Chiral Rabi model with a Kerr term: lowest level of a sector

A doublet (σz = ±1, σ₊ = σ₋† = |↑⟩⟨↓|) couples to untruncated oscillators a and b. In units of a's quantum,
H = a†a + 1.5b†b + 0.5σz + 0.25a†²a² + 0.8(aσ₊ + a†σ₋) + 0.8(b†σ₊ + bσ₋).
Enclose the lowest energy E among the states that H connects to |0,1,↓⟩ (no quanta in a, one in b).

Bounds are rounded outwards (lower ones down, upper ones up). Gaps, misses and percentage errors come from the printed numbers.

aσ₊ annihilates |0,1,↓⟩, and b†σ₊ and a†σ₋ alternately generate |0,1,↓⟩, |0,2,↑⟩, |1,2,↓⟩, |1,3,↑⟩, |2,3,↓⟩, …. In this chain d(n) = ⟨n|H|n⟩ and β(n) = ⟨n−1|H|n⟩², counting sites from 0.
|j,j+1,↓⟩: d(2j) = j + 1.5(j+1) − 0.5 + 0.25j(j−1) = 0.25j² + 2.25j + 1, β(2j) = 0.64j.
|j,j+2,↑⟩: d(2j+1) = j + 1.5(j+2) + 0.5 + 0.25j(j−1) = 0.25j² + 2.25j + 3.5, β(2j+1) = 0.64(j+2).
Thus d = 1, 3.5, 3.5, 6, 6.5, 9, 10, 12.5, … and β = 0, 1.28, 0.64, 1.92, 1.28, 2.56, 1.92, 3.2, ….

For any weight q > 0, a link can lower the energy by at most qψ(n)² + (β/q)ψ(n−1)², by a completed square. So H ≥ diag R, with R(n) = d(n) − q(n) − β(n+1)/q(n+1) and q(0) = 0. The weights q(2j) = 1.25j and q(2j+1) = 1.25(j+2) give
R(2j) = 0.25j² + 2.25j + 1 − 1.25j − 0.512 = 0.25j² + j + 0.488,
R(2j+1) = 0.25j² + 2.25j + 3.5 − 1.25(j+2) − 0.512 = 0.25j² + j + 0.488.
So R = 0.488, 0.488, 1.738, 1.738, 3.488, … and E ≥ R(0) = 0.488.

Now keep sites 0 to 4 exact. For the tail, q(2j) = 1.6j and q(2j+1) = 1.6(j+2) give
R(2j) = 0.25j² + 2.25j + 1 − 1.6j − 0.4 = 0.25j² + 0.65j + 0.6,
R(2j+1) = 0.25j² + 2.25j + 3.5 − 1.6(j+2) − 0.4 = 0.25j² + 0.65j − 0.1.
Beyond site 4, R(n) ≥ R(5) = 2.2 ≥ x = 0.529, so there the pivots of H − x, eliminated inwards by p(n) = d(n) − x − β(n+1)/p(n+1), are at least q(n). From q(5) = 6.4, rounding down:
p(4): 5.971 − 2.56/6.4 → 5.571
p(3): 5.471 − 1.28/5.571 → 5.241
p(2): 2.971 − 1.92/5.241 → 2.604
p(1): 2.971 − 0.64/2.604 → 2.725
p(0): 0.471 − 1.28/2.725 → 0.001
All are positive, so E ≥ 0.529. The state ψ = (50, −21, 6, −2) has Σψ² = 2981 and Σdψ² = 2500 + 1543.5 + 126 + 24 = 4193.5, and the links subtract 2(1050√1.28 + 126√0.64 + 12√1.92) ≥ 2610.7, so ⟨H⟩ ≤ (4193.5 − 2610.7)/2981 ≤ 0.531.

The coupling lowers the level by S = d(0) − E ≈ 0.470. Each row is a separate certificate, whose pivots keep more digits than the worked ones.
last site kept | lower (pivots) | upper (chain cut there) | gap/S | time
1 | 0.506 | 0.565 | 0.13 | 3 ms
2 | 0.5296 | 0.5345 | 0.010 | 3 ms
3 | 0.52994 | 0.53033 | 8.3e-4 | 3 ms
4 | 0.530113 | 0.530129 | 3.4e-5 | 4 ms
5 | 0.53011665 | 0.53011723 | 1.2e-6 | 3 ms
6 | 0.530116933 | 0.530116947 | 3.0e-8 | 4 ms

The bound 0.488 misses by 9.0% of S, of which 44% is ⟨R⟩ − R(0) and 56% the dropped squares. Uncertified, ⟨a†a⟩ ≈ 0.0147, ⟨b†b⟩ ≈ 1.16 and ⟨σz⟩ ≈ −0.708.

Second-order perturbation theory about site 0 gives 1 − 1.28/2.5 ≈ 0.4880, which is too low by 9.0% of S. Fourth order adds (1.28/2.5²)(1.28/2.5 − 0.64/2.5) ≈ 0.0524, and the sum, 0.5404, is too high by 2.2% of S.

With the couplings scaled by λ, new round weights, and the miss and S taken from each row's upper bound:
λ | bound from the least R | E | its miss/S
0.25 | 0.968000 | [0.968201, 0.968202] | 0.64%
0.5 | 0.87200 | [0.87508, 0.87509] | 2.5%
1.5 | −0.0760 | [0.0215, 0.0216] | 10%
2 | −0.724 | [−0.608, −0.607] | 7.3%
3 | −2.420 | [−2.148, −2.147] | 8.7%